Anisotropic chiral Rabi model: which of two sectors lies lower

A doublet (σz = ±1, σ₊ = σ₋† = |↑⟩⟨↓|) couples to untruncated oscillators a and b. In units of a's quantum,
H = a†a + b†b + 1.5σz + (aσ₊ + a†σ₋) + 0.4(b†σ₊ + bσ₋).
E₁ is the lowest energy among the states that H connects to |0,0,↓⟩ (no quanta in a, none in b), and E₂ the same for |0,1,↓⟩. Enclose E₂ − E₁.

Bounds are rounded outwards (lower ones down, upper ones up), and pivots are rounded down. Gaps come from the printed numbers.

First sector. aσ₊ annihilates |0,0,↓⟩, and b†σ₊ and a†σ₋ alternately generate |0,0,↓⟩, |0,1,↑⟩, |1,1,↓⟩, |1,2,↑⟩, |2,2,↓⟩, …. In this chain d(n) = ⟨n|H|n⟩ and β(n) = ⟨n−1|H|n⟩², counting sites from 0.
|j,j,↓⟩: d(2j) = j + j − 1.5 = 2j − 1.5, β(2j) = j.
|j,j+1,↑⟩: d(2j+1) = j + (j+1) + 1.5 = 2j + 2.5, β(2j+1) = 0.16(j+1).
Thus d = −1.5, 2.5, 0.5, 4.5, 2.5, 6.5, 4.5, 8.5, … and β = 0, 0.16, 1, 0.32, 2, 0.48, 3, 0.64, ….

Second sector. aσ₊ annihilates |0,1,↓⟩, and b†σ₊ and a†σ₋ alternately generate |0,1,↓⟩, |0,2,↑⟩, |1,2,↓⟩, |1,3,↑⟩, |2,3,↓⟩, ….
|j,j+1,↓⟩: d(2j) = j + (j+1) − 1.5 = 2j − 0.5, β(2j) = j.
|j,j+2,↑⟩: d(2j+1) = j + (j+2) + 1.5 = 2j + 3.5, β(2j+1) = 0.16(j+2).
Thus d = −0.5, 3.5, 1.5, 5.5, 3.5, 7.5, 5.5, 9.5, … and β = 0, 0.32, 1, 0.48, 2, 0.64, 3, 0.8, ….

In the first sector, ψ = (20, −2, 1) has Σψ² = 405 and Σdψ² = −600 + 10 + 0.5 = −589.5, and the links subtract 2(40√0.16 + 2√1) ≥ 36, so ⟨H⟩ ≤ (−589.5 − 36)/405 ≤ −1.544. For any weight q > 0, a link can lower the energy by at most qψ(n)² + (β/q)ψ(n−1)², by a completed square. So H ≥ diag R, with R(n) = d(n) − q(n) − β(n+1)/q(n+1) and q(0) = 0. In the second sector, q(2j) = 1.6j and q(2j+1) = 1.6(j+2) give
R(2j) = 2j − 0.5 − 1.6j − 0.1 = 0.4j − 0.6,
R(2j+1) = 2j + 3.5 − 1.6(j+2) − 0.625 = 0.4j − 0.325.
Beyond site 3, R(n) ≥ R(4) = 0.2 ≥ x = −0.591, so there the pivots of H − x, eliminated inwards by p(n) = d(n) − x − β(n+1)/p(n+1), are at least q(n). From q(4) = 3.2, rounding down:
p(3): 6.091 − 2/3.2 → 5.466
p(2): 2.091 − 0.48/5.466 → 2.003
p(1): 4.091 − 1/2.003 → 3.591
p(0): 0.091 − 0.32/3.591 → 0.001
All are positive, so E₂ ≥ −0.591 > −1.544 ≥ E₁.

Conversely, for E₂, ψ = (50, −8, 4) has Σψ² = 2580 and Σdψ² = −1250 + 224 + 24 = −1002, and the links subtract 2(400√0.32 + 32√1) ≥ 516.5, so ⟨H⟩ ≤ (−1002 − 516.5)/2580 ≤ −0.588. For E₁, q(2j) = 1.6j and q(2j+1) = 1.6(j+1) give
R(2j) = 2j − 1.5 − 1.6j − 0.1 = 0.4j − 1.6,
R(2j+1) = 2j + 2.5 − 1.6(j+1) − 0.625 = 0.4j + 0.275.
Beyond site 3, R(n) ≥ R(4) = −0.8 ≥ x = −1.547, and from q(4) = 3.2:
p(3): 6.047 − 2/3.2 → 5.422
p(2): 2.047 − 0.32/5.422 → 1.987
p(1): 4.047 − 1/1.987 → 3.543
p(0): 0.047 − 0.16/3.543 → 0.001
Hence 0.953 ≤ E₂ − E₁ ≤ −0.588 + 1.547 = 0.959.

With more digits, and the two gaps' sum relative to the splitting of about 0.956:
last site kept | E₁ | E₂ | both gaps/splitting | decided | time
1 | [−1.5468, −1.5396] | [−0.593, −0.578] | 0.023 | yes | 5 ms
2 | [−1.54531, −1.54499] | [−0.58923, −0.58864] | 9.5e-4 | yes | 5 ms
3 | [−1.545177, −1.545156] | [−0.589150, −0.589095] | 7.9e-5 | yes | 7 ms
So 0.956006 ≤ E₂ − E₁ ≤ 0.956082 from the last row, against 1 without the coupling. The last row's upper states have ⟨a†a⟩ ≈ 0.00319, ⟨b†b⟩ ≈ 0.0158 and ⟨σz⟩ ≈ −0.975, against ⟨a†a⟩ ≈ 0.00603, ⟨b†b⟩ ≈ 1.03 and ⟨σz⟩ ≈ −0.952 (uncertified).

With the couplings scaled by λ:
λ | E₂ − E₁
0.25 | [0.997, 0.998]
0.5 | [0.989, 0.990]
0.75 | [0.976, 0.977]
1 | [0.956, 0.957]
1.25 | [0.927, 0.928]
1.5 | [0.889, 0.890]
2 | [0.784, 0.785]